The transverse-field Ising model on a polyhedron of 4 triangles and 10 quadrilaterals, at Γ = 4

With Pauli matrices on 14 sites, H = C − Γ Σ Xᵢ and C = Σ J ZᵢZⱼ over 26 bonds:
J = −1 on the path 1–2–…–14, 1–4, 1–7, 2–13, 3–11, 3–12, 4–6, 5–9, 5–11, 6–8, 7–13, 8–14, 10–14, 12–14
Bound the lowest energy E₀.

Bounds are rounded outwards (lower ones down, upper ones up), and the values g(b) are rounded down before they are summed. Errors come from the printed bounds.

C is least, −26, in 2 configurations, such as all up. So −26 − 14×4 = −82 ≤ E₀ ≤ −56, the energy with every X = 1. Give each site half of its bonds' energy, of size at most ½Σ|J|. Xᵢ anticommutes with that, so E₀ ≥ −4×√(4² + 1.5²) − 10×√(4² + 2²) ≥ −61.810.

No off-diagonal element is positive, so E₀ ≥ min Hψ/ψ over configurations, for any ψ > 0 (Barta). Take ψ = r^(C/2) with r = 0.88. If flipping site i raises C by 2bᵢ, then Hψ/ψ = Σ g(bᵢ) with g(b) = −b/2 − 4×0.88ᵇ, which is at least −4.399 at b = 4, −4.226 at 3, −4.098 at 2, −4.02 at 1, −4 at 0, −4.046 at −1, −4.166 at −2, −4.37 at −3, −4.671 at −4. The worst configuration at 7 of the 20 values of C:
C | configurations | down spins of the worst | Hψ/ψ
−26 | 2 | {} | 10g(4) + 4g(3) ≥ −60.894
−20 | 8 | {1} | 8g(4) + 2g(3) + 2g(2) + g(1) + g(−3) ≥ −60.23
−18 | 24 | {3} | 6g(4) + 3g(3) + 3g(2) + g(1) + g(−4) ≥ −60.057
−10 | 460 | {4,7} | 3g(4) + 3g(3) + 4g(2) + g(0) + g(−1) + 2g(−4) ≥ −59.655
−2 | 2264 | {3,5,8} | g(4) + 2g(3) + 3g(2) + g(1) + 3g(0) + g(−1) + 3g(−4) ≥ −59.224
4 | 2000 | {2,4,7,12} | 2g(3) + 4g(2) + g(0) + 2g(−2) + 2g(−3) + 3g(−4) ≥ −59.929
18 | 10 | {1,3,5,8,10,13} | 2g(0) + 4g(−2) + 4g(−3) + 4g(−4) ≥ −60.828
The other 13 values of C give at least −60.028, so Barta's bound is E₀ ≥ −60.894.

The eigenvector certifies −57.83953 ≤ E₀ ≤ −57.83952. It has mean X ≈ 0.96, and weight ≈ 0.0054 on the 2 minima of C. Optimized Barta and Rayleigh bounds, with sizes counted after symmetry, and errors from that upper end relative to the 1.83952 that it gains below −56:
  log ψ ∝ C (1 parameter): −60.865 (164%) and −57.790 (2.7%)
  a weight per bond (5 parameters): −60.484 (144%) and −57.791 (2.6%)
  + ZᵢZⱼ at distance 2 (12 parameters, 0.1 s): −58.495 (36%) and −57.8364 (0.17%)
  + all ZᵢZⱼ (19 parameters, 0.2 s): −58.071 (13%) and −57.83912 (0.022%)
  + any function of each bᵢ (24 parameters, 0.2 s): −57.924 (4.6%) and −57.83941 (<0.01%)
Minimizing ⟨H⟩ subject only to ⟨O†O⟩ ≥ 0 needs no enumeration. It gives −57.908 (3.7%; 60 moments) with O spanned by 1 and single Paulis, −57.908 (3.7%; 142 moments) with bond ZZ too and −57.8427 (0.17%; 1023 moments, 2 s) with all bond strings.

The two simple lower bounds at other fields, each retuned:
Γ | anticommutation ≥ | r | Barta ≥ | E₀ ≤
0.25 | −26.24 | 0.44 | −26.18 | −26.11
1 | −29.58 | 0.657 | −29.00 | −27.92
3 | −49.48 | 0.844 | −48.46 | −44.72
10 | −142.43 | 0.9504 | −141.93 | −140.67